Density-matrix bounds for CH₃SH and H₂NF at infinite separation

A is methanethiol (CH₃SH). The model geometry is Cs, with these bond lengths in Å: C–S 1.81; C–H1, C–H3 1.09; C–H2 1.09; S–H4 1.35. Angles: H2–C–S 106°, H1–C–S 112°, H4–S–C 97°. Dihedrals: H1–C–S–H4 62°, H2–C–S–H4 180°. H_A is its Coulomb Hamiltonian in the natural orbitals of a ¹A′ CASSCF(6,6)/cc-pVDZ solution (Cs labels), with 10 inner orbitals (8 a′, 2 a″) kept full. It is counted from the determinant with occupations |222000⟩, at −437.7248 hartree.
1 (a′): σ(C–H1, C–H3); H1/H3 1s 43%, C 2p 32%
2 (a″): σ(C–H1, C–H3); C 2p 55%, H1/H3 1s 44%
3 (a′): σ(S–H4); S 3p 52%, H4 1s 42%
4 (a′): σ*(S–H4); H4 1s 50%, S 3p 38%
5 (a′): σ*(C–H1, C–H3); H1/H3 1s 51%, C 2s 25%
6 (a″): σ*(C–H1, C–H3); H1/H3 1s 55%, C 2p 40%

B is fluoramine (H₂NF). The model geometry is Cs, with these bond lengths in Å: N–F 1.40; each N–H 1.03. Angles: H1–N–H2 104°, H1–N–F 103°. H_B is its Coulomb Hamiltonian in the natural orbitals of a ¹A′ CASSCF(4,4)/cc-pVDZ solution (Cs labels), with 7 inner orbitals (6 a′, 1 a″) kept full. It is counted from the determinant with occupations |2200⟩, at −154.9710 hartree.
7 (a′): σ(N–H); N 2p 53%, H 1s 33%
8 (a″): σ(N–H); N 2p 60%, H 1s 38%
9 (a″): σ*(N–H); H 1s 59%, N 2p 35%
10 (a′): σ*(N–H); H 1s 54%, N 2s 20%, non-valence 10%

E is the lowest energy, in millihartree (mEh), of H = H_A + H_B with 10 electrons, in any spin and shared in any way between these fixed orbitals. This finite model is defined by its integrals in double precision, and its lower bounds say nothing about the continuum. Does a lower bound for the whole equal the sum of those for the parts?

Energy bounds are rounded outwards (lower ones down, upper ones up). The gaps and percentages that follow come from the printed numbers.

⟨H⟩ is linear in the one- and two-electron density matrices (the moments), so its minimum under conditions that every state obeys is a lower bound, here certified in interval arithmetic. The minimizing moments are called the optimum. With annihilators a, occupations n = a†a and their total N, ⟨Y†Y⟩ ≥ 0 for any linear combination Y of monomials aa (D), a†a† (Q) or a†a (G). For aaa (T1) or a†aa (T2), the three-electron terms cancel in ⟨Y†Y + YY†⟩ ≥ 0. T2′ is ⟨Y†Y + CC†⟩ ≥ 0, where C is of type a†aa and Y adds single annihilators to it.

With 6 electrons, A's lowest singlet has the leading weights |222000⟩ 0.970, |220200⟩ 0.011, |112011⟩ 0.0075, |202002⟩ 0.0045. With 4 electrons, B's lowest singlet has the leading weights |2200⟩ 0.978, |1111⟩ 0.0093, |2020⟩ 0.0058, |0202⟩ 0.0051. H conserves N_A, the number of electrons on A, so each part can be bounded alone at each charge, by DQG from below and full CI from above.
N_A | charges | spins of the trial states | E_A in | E_B in | sum in
4 | CH₃SH²⁺ + H₂NF²⁻ | 1, 1 | [1323.1, 1326.6] | [1800.1, 1800.2] | [3123.2, 3126.8]
5 | CH₃SH⁺ + H₂NF⁻ | 1/2, 1/2 | [513.9, 518.7] | [632.9, 643.2] | [1146.8, 1161.9]
6 | CH₃SH + H₂NF | 0, 0 | [−51.508, −50.493] | [−47.423, −46.047] | [−98.931, −96.540]
7 | CH₃SH⁻ + H₂NF⁺ | 1/2, 1/2 | [426.9, 428.5] | [612.9, 616.1] | [1039.8, 1044.6]
8 | CH₃SH²⁻ + H₂NF²⁺ | 0, 0 | [1335.1, 1339.6] | [1830.4, 1830.5] | [3165.5, 3170.1]
By the same method, the other splits lie above 6310. So −98.931 ≤ E ≤ −96.540, and this model's lowest split is CH₃SH + H₂NF. T1 and T2′ on each part raise the lower bound to −96.580. The trial energy of CH₃SH⁻ + H₂NF⁺ is 1141.14 mEh higher. This transfer energy is not the real species', since the orbitals were optimized for CH₃SH + H₂NF, and favour those charges. The correlation energy, −E, is thus 96.54 mEh.

Now bound all 10 orbitals together, with spin-averaged moments and only ⟨X(N − 10)⟩ = 0 for X = 1 or a†a. The integer cuts are ⟨(N_A − j)(N_A − j − 1)⟩ ≥ 0 for whole j, which hold since no integer lies between j and j + 1. Gaps are to the numerically exact trial energy, −96.540. The last four columns are rounded, uncertified moments of each optimum.
conditions | E ≥ | gap over correlation energy | seconds | ⟨N_A⟩ | its variance | ⟨H_A⟩ | ⟨H_B⟩
DQ | −2906 | 2910% | 0.1 | 6.000 | −12.000 | −1322.6 | −1583.0
DQ, and variance ≥ 0 | −236.8 | 145% | 0.1 | 6.000 | 0.000 | −116.2 | −120.5
DQG | −98.95 | 2.5% | 0.4 | 6.000 | 0.000 | −51.5 | −47.4
DQG+T1 | −96.829 | 0.30% | 0.7 | 6.000 | 0.000 | −50.6 | −46.2
DQG, plus T1 and T2′ on each part | −96.592 | 0.054% | 1.2 | 6.000 | 0.000 | −50.5 | −46.1
DQG+T1+T2′ | −96.580 | 0.041% | 5.4 | 6.000 | 0.000 | −50.5 | −46.1
DQG and integer cuts | −98.95 | 2.5% | 0.3 | 6.000 | 0.000 | −51.5 | −47.4
DQG+T1+T2′ and integer cuts | −96.580 | 0.041% | 5.2 | 6.000 | 0.000 | −50.5 | −46.1

DQ allows a negative variance, which G forbids with Y = N_A − 6.000. Variance ≥ 0 alone brings 95% of G's gain. DQG on the whole agrees with DQG on the parts to about the last printed digit. Its occupations are 1.98, 1.98, 1.98, 0.02, 0.02, 0.02, 1.98, 1.98, 0.02, 0.02, against 1.98, 1.98, 1.98, 0.02, 0.02, 0.02, 1.98, 1.98, 0.02, 0.02 in Ψ, the product of the two trial states, each averaged over its spin.

The DQ optimum violates G across the two parts, for example on orbitals 2 [A: σ(C–H1, C–H3)], 7 [B: σ(N–H)] and 8 [B: σ(N–H)]. Take Y₁ = n₂↑, Y₂ = n₇↓ and Y₃ = n₈↓.
rounded mean of | Ψ | DQ
Y₁†Y₁ = n₂↑ | 0.990 | 0.500
Y₂†Y₂ = n₇↓ | 0.990 | 0.500
Y₃†Y₃ = n₈↓ | 0.988 | 0.500
Y₁†Y₂ = n₂↑n₇↓ | 0.980 | 0.585
Y₁†Y₃ = n₂↑n₈↓ | 0.978 | 0.586
Y₂†Y₃ = n₇↓n₈↓ | 0.978 | 0.000
For Y = Y₁ − Y₂ − Y₃, the last column gives ⟨Y†Y⟩ = 0.500 + 0.500 + 0.500 − 2×0.585 − 2×0.586 + 2×0.000 = −0.842, against 1.008 in Ψ. Adding this 3×3 block gains next to nothing.